Is there a bond in the 3dσg state of He₂³⁺?

An electron in ℝ³ has H = −½Δ − 2/r_A − 2/r_B in atomic units, with A and B fixed R apart. In ξ = (r_A+r_B)/R and η = (r_B−r_A)/R, the level that becomes 3d in the united atom, 3dσg, has axial angular momentum m = 0, no node in ξ and 2 nodes in η. With its energy E(R), does W = E + 4/R have a well, or dip under its limit at infinite R?

Bounds are rounded outwards (lower ones down, upper ones up), with distances after "good to" rounded up. The percentage and the limit on t come from the printed numbers, and are rounded down.

At large R, 3dσg becomes the symmetric pair of n = 2 parabolic states with n₁ = 0, n₂ = 1, at −1/2. There W ≈ −1/2 + 2/R − 3/R² − 3/R³ (uncertified), which repels at long range through the charges 2 and 1 of the fragments.

With E = −2p²/R², 2r_Ar_B(H−E) is the sum of X = −∂(ξ²−1)∂ + p²(ξ²−1) − 4Rξ on ξ > 1 and Y = −∂(1−η²)∂ + p²(1−η²) on |η| < 1. X's lowest eigenvalue α and Y's third β grow with p and cancel at the level, so 3dσg lies above a trial energy exactly when α + β > 0 there. On Laguerre and Legendre series, X and Y are diagonal plus a sum of squares. Dropping the squares beyond a cut gives exact floors under α and β, and zeroing the coefficients beyond it gives ceilings. At R = 4.7, cuts at N Laguerre and L Legendre terms of the right parity give:
N | L | W ≥ | W ≤ | above −1/2?
2 | 3 | −0.290 | −0.271 | yes
2 | 4 | −0.274 | −0.272 | yes

By the virial theorem the product RE falls as R grows, with slope −⟨−½Δ⟩. So a floor under E at R keeps W ≥ −1/2 inwards as far as (RE + 4)/(−1/2). From R = 50:
E(50) ≥ −0.542, so RW ≥ 50×(−0.542) + 4 = −23.1, good to 46.2.
E(46.2) ≥ −0.545, so RW ≥ 46.2×(−0.545) + 4 = −21.179, good to 42.4.
E(42.4) ≥ −0.549, so RW ≥ 42.4×(−0.549) + 4 = −19.2776, good to 38.6.
E(38.6) ≥ −0.554, so RW ≥ 38.6×(−0.554) + 4 = −17.3844, good to 34.8.
E(34.8) ≥ −0.561, so RW ≥ 34.8×(−0.561) + 4 = −15.5228, good to 31.1.
E(31.1) ≥ −0.568, so RW ≥ 31.1×(−0.568) + 4 = −13.6648, good to 27.4.
E(27.4) ≥ −0.578, so RW ≥ 27.4×(−0.578) + 4 = −11.8372, good to 23.7.
E(23.7) ≥ −0.591, so RW ≥ 23.7×(−0.591) + 4 = −10.0067, good to 20.1.
E(20.1) ≥ −0.608, so RW ≥ 20.1×(−0.608) + 4 = −8.2208, good to 16.5.
E(16.5) ≥ −0.634, so RW ≥ 16.5×(−0.634) + 4 = −6.461, good to 13.
E(13) ≥ −0.677, so RW ≥ 13×(−0.677) + 4 = −4.801, good to 9.7.
E(9.7) ≥ −0.763, so RW ≥ 9.7×(−0.763) + 4 = −3.4011, good to 6.9.
E(6.9) ≥ −0.92, so RW ≥ 6.9×(−0.92) + 4 = −2.348, good to 4.7.
E(4.7) ≥ −1.13, so RW ≥ 4.7×(−1.13) + 4 = −1.311, good to 2.7.
E(2.7) ≥ −1.25, so RW ≥ 2.7×(−1.25) + 4 = 0.625, which isn't negative.
These 15 steps (40 ms) prove W ≥ −1/2 for all R ≤ 50. They exclude neither a well above −1/2 nor one beyond 50. The 2/R alone would allow steps of 2/(1/2) ≈ 4; the first is 3.8, and the shortest but the last 2.

At R = 4.7, E ≤ −1.1236 lies at least 0.623 under −1/2, which is at least 73.2% of the repulsion 4/4.7. Multiplying both charges by t and dividing R by t multiplies E by t² and the repulsion by t³, so 3dσg would dip under its limit for t < 0.732.